Free energy of the Ising model with couplings of both signs on the honeycomb lattice with third neighbours

The infinite honeycomb lattice with third neighbours has sites A and B in each cell (x,y). With a bare letter meaning cell 0, the bonds of type 1 are the translates of A–B, A–B(−1,0) and A–B(0,−1); those of type 2 are the translates of A–B(−1,−1), A–B(−1,1) and A–B(1,−1). Each site has a spin + or −, and δᵢⱼ is 1 for equal spins and 0 otherwise. The Boltzmann weight has a factor (6/5)^δᵢⱼ for each bond of type 1 and (2/3)^δᵢⱼ for each bond of type 2. Up to a shift of the energy's zero, that is H = −ΣJσᵢσⱼ with βJ₁ = 0.091 and βJ₂ = −0.203. Z sums these weights on a box of N sites with free boundaries. Bound p = lim (ln Z)/N, which is −βf per site.

Bounds are rounded outwards (lower ones down, upper ones up). Gaps and percentages come from the printed numbers.

The best product state found is uniform. By Gibbs–Bogoliubov, p is at least any state's entropy plus its mean log weight, here ln 2 + (3/4) ln(6/5) + (3/4) ln(2/3), so p ≥ 0.5257.

Order the sites by y, then x, then letter, and write the weight as a product of one factor W per site, which depends on that site and on a few earlier ones, its shield. Summing over the last site turns its W into a number R(shield), and so on backwards, so each site multiplies Z by between min R and max R. Moving a positive factor from some sites in one W to their translates in another leaves p unchanged, and can make R more even. Each site is numbered 0, and its shield 1, 2, … is the first k of its list, but always includes those before the semicolon, with which it interacts.
A: B(−1,0), B(1,−1), B(0,−1), B(−1,−1); A(1,−1), B(−2,0), B(2,−1), A(−1,0), A(−2,0), A(2,−1), A(3,−1), B(3,−1)
B: A, A(1,−1); B(−2,0), B(−1,0), B(2,−1), B(0,−1), B(1,−1), A(2,−1), A(3,−1), A(−1,0), B(3,−1), B(4,−1)
Shield states are listed up to reversing all spins.

With nothing moved, only the sites that interact with site 0 matter.
A: W = (6/5)^(δ₀₁ + δ₀₃) · (2/3)^(δ₀₂ + δ₀₄), so R(++++) = 16/25 + 1 = 41/25, R(+++−) = R(+−++) = 24/25 + 2/3 = 122/75, R(++−+) = R(+−−−) = 8/15 + 6/5 = 26/15, R(++−−) = R(+−−+) = 2×4/5 = 8/5, R(+−+−) = 36/25 + 4/9 = 424/225.
B: W = (6/5)^δ₀₁ · (2/3)^δ₀₂, so R(++) = 4/5 + 1 = 9/5, R(+−) = 6/5 + 2/3 = 28/15.
Hence 8/5 × 9/5 ≤ e^(2p) ≤ 424/225 × 28/15, and 0.528 ≤ p ≤ 0.629.

At k = 3, move factors from 2,4 of A to 0,3 of B.
A: W = (6/5)^(δ₀₁ + δ₀₃) · (2/3)^(δ₀₂ + δ₀₄) · (22/23)^δ₂₄, so R(++++) = 0.612 + 0.957 = 1.569, R(+++−) = R(+−++) = 0.960 + 0.667 = 1.627, R(++−+) = R(+−−−) = 0.510 + 1.148 = 1.658, R(++−−) = R(+−−+) = 2×0.800 = 1.600, R(+−+−) = 1.3774 + 0.4251 ≈ 1.803.
B: W = (6/5)^δ₀₁ · (2/3)^δ₀₂ · (23/22)^δ₀₃, so R(+++) = 46/55 + 1 = 101/55, R(++−) = 4/5 + 23/22 = 203/110, R(+−+) = 69/55 + 2/3 = 317/165, R(+−−) = 6/5 + 23/33 = 313/165.
Hence, rounding outwards, 1.568 × 101/55 ≤ e^(2p) ≤ 1.803 × 317/165, and 0.528 ≤ p ≤ 0.622.

At k = 4, move factors from 2,4 of A to 0,3 of B; 3,4 of A to 0,4 of B and 1,4 of B to 0,1 of A.
A: W = (6/5)^(δ₀₁ + δ₀₃) · (2/3)^(δ₀₂ + δ₀₄) · (11/12)^δ₂₄ · (17/16)^δ₃₄ · (43/44)^δ₀₁, so R(++++) = 1.583, R(+++−) = 1.605, R(++−+) = 0.478 + 1.100 = 1.578, R(++−−) = 1.681, R(+−++) = 0.997 + 0.708 = 1.705, R(+−+−) = 1.697, R(+−−+) = 1.582, R(+−−−) = 1.662.
B: W = (6/5)^δ₀₁ · (2/3)^δ₀₂ · (12/11)^δ₀₃ · (16/17)^δ₀₄ · (44/43)^δ₁₄, so R(++++) = 1.864, R(+++−) = 0.873 + 0.941 = 1.814, R(++−+) = 1.887, R(++−−) = 1.827, R(+−++) = 1.261 + 0.682 = 1.943, R(+−+−) = 1.937, R(+−−+) = 1.900, R(+−−−) = 1.884.
Hence, rounding outwards, 1.577 × 1.813 ≤ e^(2p) ≤ 1.706 × 1.943, and 0.525 ≤ p ≤ 0.600.

At k = 5, move factors from 1,2 of A to 0,5 of B; 2,3 of A to 0,4 of B; 2,4 of A to 0,3 of B; 3,4 of A to 0,4 of B; 1,2 of B to 0,5 of A and 1,4 of B to 0,1 of A.
A: W = (6/5)^(δ₀₁ + δ₀₃) · (2/3)^(δ₀₂ + δ₀₄) · (27/26)^δ₁₂ · (29/28)^(−δ₀₅ + δ₂₃) · (12/13)^δ₂₄ · (45/44)^δ₃₄ · (52/53)^δ₀₁, so R(+++++) = 1.631, R(++++−) = 1.618, R(+++−+) = 1.695, R(+++−−) = 1.013 + 0.692 = 1.705, R(++−++) = 1.635, R(++−+−) = 1.612, R(++−−+) = 1.655, R(++−−−) = 1.654, R(+−+++) = 0.930 + 0.682 = 1.612, R(+−++−) = 1.622, R(+−+−+) = 1.669, R(+−+−−) = 1.700, R(+−−++) = 1.613, R(+−−+−) = 1.613, R(+−−−+) = 1.633, R(+−−−−) = 1.655.
B: W = (6/5)^δ₀₁ · (2/3)^δ₀₂ · (26/27)^δ₀₅ · (28/29)^(δ₀₄ − δ₁₂) · (13/12)^δ₀₃ · (44/45)^δ₀₄ · (53/52)^δ₁₄, so R(+++++) = 1.887, R(++++−) = 1.880, R(+++−+) = 1.842, R(+++−−) = 1.839, R(++−++) = 0.7677 + 1.1436 ≈ 1.911, R(++−+−) = 1.899, R(++−−+) = 1.857, R(++−−−) = 1.849, R(+−+++) = 1.884, R(+−++−) = 1.905, R(+−+−+) = 1.881, R(+−+−−) = 1.906, R(+−−++) = 1.848, R(+−−+−) = 1.864, R(+−−−+) = 1.1556 + 0.6818 ≈ 1.837, R(+−−−−) = 1.857.
Hence, rounding outwards, 1.611 × 1.837 ≤ e^(2p) ≤ 1.706 × 1.912, and 0.542 ≤ p ≤ 0.592.

Next, arbitrary moved factors are optimized for each side separately, the lower one by a local search. The upper bound is then the Markov entropy decomposition, which replaces the entropy per site by that of a site given its shield. Gaps are relative to Δ = p − 0.5258, the gain over uniformly random states, which is 0.0369 at the midpoint of the best bounds.
k | shield states | p ≥ | p ≤ | gap/Δ | time
2 | 10 | 0.528 | 0.629 | 274% | 0.06 s
3 | 12 | 0.534 | 0.604 | 190% | 0.06 s
4 | 16 | 0.540 | 0.587 | 127% | 0.06 s
5 | 32 | 0.548 | 0.577 | 79% | 0.06 s
6 | 64 | 0.556 | 0.571 | 41% | 0.07 s
8 | 256 | 0.557 | 0.569 | 33% | 0.1 s
10 | 1,024 | 0.5620 | 0.5635 | 4.1% | 0.6 s
12 | 4,096 | 0.56239 | 0.56308 | 1.9% | 16 s

Adding B(−2,0) for A and B(0,−1) for B at k = 6 divides the gap by 1.9, while adding B(−2,0) for B at k = 3 removes 31% of it. The Bethe approximation, 0.56263, is not excluded by the bounds. At k = 8, the upper bound is 0.629 with nothing moved, no better with one-site factors and 0.569 with pairs, as with all factors.

The local distribution that attains the k = 12 upper bound has, uncertified, ⟨δᵢⱼ⟩ = 0.545 on type 1 and ⟨δᵢⱼ⟩ = 0.397 on type 2, against 0.500 and 0.500 in the product state. With the weight (2/3)^(δᵢⱼ) changed to w^(δᵢⱼ), w = 40/63 gives p ≤ 0.53453 and w = 7/10 gives p ≤ 0.59258. As p is convex in ln w, with slope (3/2)⟨δᵢⱼ⟩ on type 2, chords to p ≥ 0.56239 prove 0.380 ≤ ⟨δᵢⱼ⟩ ≤ 0.413, averaged over bonds of type 2.